Borromean windows of AABB and its parts, in barrier-ringed wells

Particles move in the three-dimensional continuum at zero total momentum, with H = Σkᵢpᵢ² + gΣxᵢⱼ v(rᵢⱼ), p = −i∇ and v(r) = −exp(−r²) + 0.05 exp(−(r/4)²). Here k = ħ²/2m is 1 for A and 1 for B, and x is 1 for AA, 1 for AB and 0 for BB. Like particles are bosons. For AAB, ABB and AABB, numbered as written, bound the critical g above which H has negative spectrum. Which can be bound while none of their parts is?

Bounds are rounded outwards (lower ones down, upper ones up), which can only narrow a proved window. The table's ratios come from the printed bounds, and are also rounded outwards.

Counting nodes at zero energy shows that p² + gv first binds at g₀ ∈ [3.8762, 3.8763]. So a pair binds at g₀(kᵢ + kⱼ)/x, which is in [7.752, 7.753] for AA and [7.752, 7.753] for AB.
If the kinetic energy T is at least Σaᵢⱼpᵢⱼ², with each pᵢⱼ conjugate to rᵢⱼ, then H ≥ 0 for g ≤ g₀ min(a/x). The naive shares (kᵢ + kⱼ)/(number of bodies − 1) drop each pair's overall motion, and Hall and Post's (kᵢ + kⱼ)(mᵢ + mⱼ)/Σm do not. Better still, take a simplex with squared edges Dᵢⱼ, put (Dⱼₗ − Dᵢₗ)/2Dᵢⱼ of each spectator's pₗ into pᵢⱼ, match T whenever pᵢ = −pⱼ and the rest vanish, and tune D until a is nearly proportional to x. Shares and their equations are exact rationals, used unrounded, and decimals of a/x are rounded down. In the other direction, a trial state has negative energy above g = ⟨T⟩/⟨−Σxv⟩.

AAB. For AA and AB, the naive a/x = (1, 1) gives 3.876, and Hall and Post's (4/3, 4/3) gives 5.168. Edges D₁₂ = 1 and D₁₃ = 1 give p₁₂ = (p₁ − p₂)/2 and p₁₃ = (p₁ − p₃)/2. Matching needs
a₁₂ + (1/2) a₁₃ = 2
(1/4) a₁₂ + (5/4) a₁₃ = 2
so T = (4/3) p₁₂² + (4/3) (p₁₃² + p₂₃²). Now a/x ≥ (4/3, 4/3), and nothing binds up to 5.168.

ABB. For AB, the naive a/x = 1 gives 3.876, and Hall and Post's 4/3 gives 5.168. Edges D₁₂ = 26 and D₂₃ = 38 give p₁₂ = (p₁ − p₂)/2 + (3/13)p₃ and p₂₃ = (p₂ − p₃)/2. Matching needs
(725/676) a₁₂ + (1/4) a₂₃ = 2
(361/338) a₁₂ + a₂₃ = 2
so T = (676/363) (p₁₂² + p₁₃²) + (4/363) p₂₃². Now a/x ≥ 1.862, and nothing binds up to 7.217.

AABB. For AA and AB, the naive a/x = (2/3, 2/3) gives 2.584, and Hall and Post's (1, 1) gives 3.876. Edges D₁₂ = 63, D₁₃ = 75 and D₃₄ = 98 give p₁₂ = (p₁ − p₂)/2, p₁₃ = (p₁ − p₃)/2 + (2/25)p₂ + (23/150)p₄ and p₃₄ = (p₃ − p₄)/2. Matching needs
a₁₂ + 0.7056 a₁₃ = 2
(1/4) a₁₂ + 1.4620 a₁₃ + (1/4) a₃₄ ≈ 2
1.7074 a₁₃ + a₃₄ ≈ 2
so T ≈ 1.178 p₁₂² + 1.165 (p₁₃² + p₁₄² + p₂₃² + p₂₄²) + 0.01170 p₃₄². Now a/x ≥ (1.178, 1.164), and nothing binds up to 4.511.

Sums of correlated Gaussians (their number and time in brackets) give upper bounds. The last column is the critical g relative to the g at which one of the cluster's pairs first binds, so it is at most 1.
cluster | critical g ≥ | ≤, small basis | ≤, large basis | ratio
AAB | 5.168 | 5.688 (8, 0.1 s) | 5.684 (32, 1.1 s) | [0.666, 0.734]
ABB | 7.217 | 7.541 (8, 0.1 s) | 7.533 (32, 1 s) | [0.930, 0.972]
AABB | 4.511 | 5.077 (10, 0.4 s) | 5.075 (48, 8.1 s) | [0.581, 0.655]
AAB is bound with no bound part for 5.684 < g ≤ 7.752. ABB is bound with no bound part for 7.533 < g ≤ 7.752. AABB is bound with no bound part for 5.075 < g ≤ 5.168.